Density-matrix bounds for ZnH₂⁻ as its Zn–H bonds stretch, (5e, 6o)

The model geometry is C2v, with these bond lengths in Å: each Zn–H 1.70. Angle: H1–Zn–H2 115°. From there Zn–H1 and Zn–H2 are set to r = 1.4, 1.7, 2, 2.5, 2.9, 3.4 and 4.2 Å, the pieces moving rigidly. At each point H is the Coulomb Hamiltonian of 5 electrons in the 6 natural orbitals of a ²A₁ CASSCF/def2-TZVP solution, with 14 inner orbitals (7 a₁, 1 a₂, 3 b₁, 3 b₂) kept full. This finite model is defined by its integrals in double precision, and its lower bounds say nothing about the continuum.

Orbitals at 1.7 Å (C2v labels; main atomic weights):
1 (a₁): σ(Zn–H); H 1s 58%, Zn 4s 40%
2 (b₂): σ(Zn–H); H 1s 85%, Zn 4p 14%
3 (a₁): on Zn; Zn 4p 49%, Zn 4s 34%
4 (a₁): σ*(Zn–H); Zn 4p 41%, H 1s 28%
5 (b₂): on Zn; Zn 4p 75%, H 1s 14%, non-valence 11%
6 (b₁): Zn 4pπ

E(r) is H's lowest doublet eigenvalue, in millihartree (mEh) from −1778.897 hartree. The correlation energy will mean its depth below Φ, the high-spin determinant of these orbitals with most weight in that state. How do the lower bounds hold up along this path, and what do they prove about its shape?

Energy bounds are rounded outwards (lower ones down, upper ones up). The gaps and percentages that follow come from the printed numbers.

⟨H⟩ is linear in the one- and two-electron density matrices (the moments), so its minimum under conditions that every state obeys is a lower bound, here certified in interval arithmetic. The minimizing moments are called the optimum. With annihilators a, occupations n = a†a and their total N, ⟨B†B⟩ ≥ 0 for any linear combination B of monomials aa (D), a†a† (Q) or a†a (G). For aaa (T1) or a†aa (T2), the three-electron terms cancel in ⟨B†B + BB†⟩ ≥ 0. With S_z = S = 1/2, the sum rules are ⟨X(N↑ − 3)⟩ = ⟨X(N↓ − 2)⟩ = ⟨XS₊⟩ = 0 for X = 1 or a†a.

Full CI gives the trial state Ψ (²A₁), which is numerically exact, so the gaps below are the lower bounds' own slack.
r | natural occupations | weight of Φ | correlation energy | E ≤
1.4 Å | 1.98 1.98 1.00 0.02 0.02 0.00 | 0.98 | 29.0 | 11.064
1.7 Å | 1.97 1.97 1.00 0.03 0.02 0.01 | 0.97 | 32.3 | −32.696
2 Å | 1.96 1.95 1.00 0.04 0.03 0.01 | 0.95 | 39.5 | −22.271
2.5 Å | 1.93 1.91 1.01 0.07 0.06 0.02 | 0.90 | 57.9 | 16.907
2.9 Å | 1.92 1.86 1.01 0.09 0.08 0.03 | 0.86 | 73.1 | 42.218
3.4 Å | 1.92 1.82 1.02 0.13 0.07 0.05 | 0.83 | 80.4 | 61.794
4.2 Å | 1.93 1.81 1.02 0.13 0.06 0.05 | 0.83 | 77.8 | 78.013

Lower bounds, with each gap as a share of the correlation energy:
r | DQ | DQG | DQG+T1 | DQG+T1+T2
1.4 Å | −2.12 (45%) | 10.064 (3.4%) | 10.922 (0.49%) | 11.059 (0.017%)
1.7 Å | −49.25 (51%) | −34.301 (5.0%) | −32.964 (0.83%) | −32.702 (0.019%)
2 Å | −39.97 (45%) | −23.946 (4.2%) | −22.664 (0.99%) | −22.280 (0.023%)
2.5 Å | −6.1 (40%) | 14.66 (3.9%) | 16.156 (1.3%) | 16.894 (0.022%)
2.9 Å | 10.1 (44%) | 38.74 (4.8%) | 40.946 (1.7%) | 42.198 (0.027%)
3.4 Å | 18.5 (54%) | 57.00 (6.0%) | 60.117 (2.1%) | 61.772 (0.027%)
4.2 Å | 40.2 (49%) | 74.28 (4.8%) | 76.905 (1.4%) | 78.004 (0.012%)
mean seconds | 0.08 | 0.2 | 0.3 | 1.5

Next is the DQG optimum, uncertified. An eigenvalue is the least value of a condition's mean square over B with coefficients of norm 1 (– if above −10⁻⁵). At 4.2 Å another doublet is so close that the optimum may resemble a mixture of states.
r | DQG gap | largest difference from Ψ's occupations | T1 eigenvalue | T2 eigenvalue | gap closed by T1
1.4 Å | 1.000 | 0.0025 | −0.0025 | −0.0036 | 86%
1.7 Å | 1.605 | 0.0053 | −0.0047 | −0.0088 | 83%
2 Å | 1.675 | 0.0065 | −0.0051 | −0.011 | 77%
2.5 Å | 2.247 | 0.010 | −0.0060 | −0.013 | 67%
2.9 Å | 3.478 | 0.021 | −0.011 | −0.021 | 63%
3.4 Å | 4.794 | 0.033 | −0.014 | −0.029 | 65%
4.2 Å | 3.733 | 0.041 | −0.013 | −0.029 | 70%

At 1.7 Å, Ψ has the leading weights |221000⟩ 0.968, |111110⟩ 0.0096, |201200⟩ 0.0051 (digits are occupations of that point's natural orbitals, in order). The DQG optimum violates T1, for example on orbitals 1, 2 [σ(Zn–H)], 4 [σ*(Zn–H)], 5 [on Zn] and 6 [Zn 4pπ]. Take B₁ = a₆↓a₅↑a₄↓, B₂ = a₆↓a₅↓a₄↑ and B₃ = a₆↓a₂↓a₁↑ (braces are anticommutators).
rounded mean of | Ψ | DQG
{B₁†, B₁} = n₄↓n₅↑n₆↓ + (1−n₄↓)(1−n₅↑)(1−n₆↓) = 1 − n₄↓ − n₅↑ − n₆↓ + n₄↓n₅↑ + n₄↓n₆↓ + n₅↑n₆↓ | 0.9759 | 0.9800
{B₂†, B₂} = n₄↑n₅↓n₆↓ + (1−n₄↑)(1−n₅↓)(1−n₆↓) | 0.9758 | 0.9772
{B₃†, B₃} = n₁↑n₂↓n₆↓ + (1−n₁↑)(1−n₂↓)(1−n₆↓) | 0.0075 | 0.0025
{B₁†, B₂} = [n₆↓ + (1−n₆↓)]a†₄↓a†₅↑a₅↓a₄↑ = a†₄↓a†₅↑a₅↓a₄↑ | −0.0054 | −0.0045
{B₁†, B₃} = [n₆↓ + (1−n₆↓)]a†₄↓a†₅↑a₂↓a₁↑ = a†₄↓a†₅↑a₂↓a₁↑ | 0.0498 | 0.0514
{B₂†, B₃} = [n₆↓ + (1−n₆↓)]a†₄↑a†₅↓a₂↓a₁↑ = a†₄↑a†₅↓a₂↓a₁↑ | −0.0486 | −0.0467
For B = B₁ − B₂ − 14B₃, the last column gives ⟨B†B + BB†⟩ = 0.9800 + 0.9772 + 196×0.0025 + 2×0.0045 − 28×0.0514 − 28×0.0467 = −0.2906, against 0.6773 in Ψ. Alone, this 3×3 block gives E ≥ −34.245, closing 3.5% of the gap.

That optimum also violates T2, for example on orbitals 1, 2 [σ(Zn–H)]. For B = a†₁↓a₂↑a₁↑, {B†, B} = n₁↑(1−n₁↓)n₂↑ + (1−n₁↑)n₁↓(1−n₂↑) = n₁↓ − n₁↑n₁↓ + n₁↑n₂↑ − n₁↓n₂↑ has the mean 0.0026 in Ψ, but −0.0015 in that optimum. Alone, this inequality gives E ≥ −34.284, closing 1.1% of the gap.

At 3.4 Å, where the DQG gap is largest in mEh, Ψ has the leading weights |221000⟩ 0.829, |211100⟩ 0.065, |202010⟩ 0.026. The DQG optimum violates T1, for example on orbitals 2 [σ(Zn–H)] and 3, 4 [σ*(Zn–H)]. For B = a₄↑a₃↑a₂↑, {B†, B} = n₂↑n₃↑n₄↑ + (1−n₂↑)(1−n₃↑)(1−n₄↑) = 1 − n₂↑ − n₃↑ − n₄↑ + n₂↑n₃↑ + n₂↑n₄↑ + n₃↑n₄↑ has the mean 0.003 in Ψ, but −0.007 in that optimum. Alone, this inequality gives E ≥ 57.07, closing 1.5% of the gap.

That optimum also violates T2, for example on orbitals 1 [Zn 4s], 2 [σ(Zn–H)] and 3, 4 [σ*(Zn–H)]. Take B₁ = a†₃↓a₂↓a₁↓, B₂ = a†₃↑a₄↑a₁↓ and B₃ = a†₁↑a₄↑a₁↓.
rounded mean of | Ψ | DQG
{B₁†, B₁} = n₁↓n₂↓(1−n₃↓) + (1−n₁↓)(1−n₂↓)n₃↓ = n₃↓ + n₁↓n₂↓ − n₁↓n₃↓ − n₂↓n₃↓ | 0.847 | 0.857
{B₂†, B₂} = n₁↓(1−n₃↑)n₄↑ + (1−n₁↓)n₃↑(1−n₄↑) | 0.076 | 0.056
{B₃†, B₃} = (1−n₁↑)n₁↓n₄↑ + n₁↑(1−n₁↓)(1−n₄↑) | 0.018 | 0.001
{B₁†, B₂} = [n₁↓ + (1−n₁↓)]a†₂↓a†₃↑a₄↑a₃↓ = a†₂↓a†₃↑a₄↑a₃↓ | −0.196 | −0.198
{B₁†, B₃} = −[n₁↓ + (1−n₁↓)]a†₁↑a†₂↓a₄↑a₃↓ = −a†₁↑a†₂↓a₄↑a₃↓ | −0.007 | 0.028
{B₂†, B₃} = −[n₁↓n₄↑ − (1−n₁↓)(1−n₄↑)]a†₁↑a₃↑ = (1 − n₁↓ − n₄↑)a†₁↑a₃↑ | 0.014 | 0.004
For B = B₁ + 3B₂ − 4B₃, the last column gives ⟨B†B + BB†⟩ = 0.857 + 9×0.056 + 16×0.001 − 6×0.198 − 8×0.028 − 24×0.004 = −0.131, against 0.363 in Ψ. Alone, this 3×3 block gives E ≥ 57.04, closing 0.8% of the gap.

At 4.2 Å, Ψ has the leading weights |221000⟩ 0.832, |211100⟩ 0.071, |202001⟩ 0.031. The DQG optimum violates T1, for example on orbitals 1 [Zn 4s], 4 [σ*(Zn–H)] and 5 [Zn 4pπ]. For B = a₅↑a₄↑a₁↓, {B†, B} = n₁↓n₄↑n₅↑ + (1−n₁↓)(1−n₄↑)(1−n₅↑) = 1 − n₁↓ − n₄↑ − n₅↑ + n₁↓n₄↑ + n₁↓n₅↑ + n₄↑n₅↑ has the mean 0.004 in Ψ, but −0.006 in that optimum. Alone, this inequality, the better of two tried, gives E ≥ 74.31, closing 0.8% of the gap.

One point's lower bound and another's upper bound enclose E(4.2 Å) − E(1.7 Å), which the trial energies put at 110.709.
conditions | at least | at most | width over that
DQG | 74.28 − (−32.696) = 106.976 | 78.013 − (−34.301) = 112.314 | 4.8%
DQG+T1 | 76.905 − (−32.696) = 109.601 | 78.013 − (−32.964) = 110.977 | 1.2%
DQG+T1+T2 | 78.004 − (−32.696) = 110.7 | 78.013 − (−32.702) = 110.715 | 0.014%
DQG proves that 1.7 Å is the lowest of these points in this orbital space, whereas DQ cannot rule out 2 Å.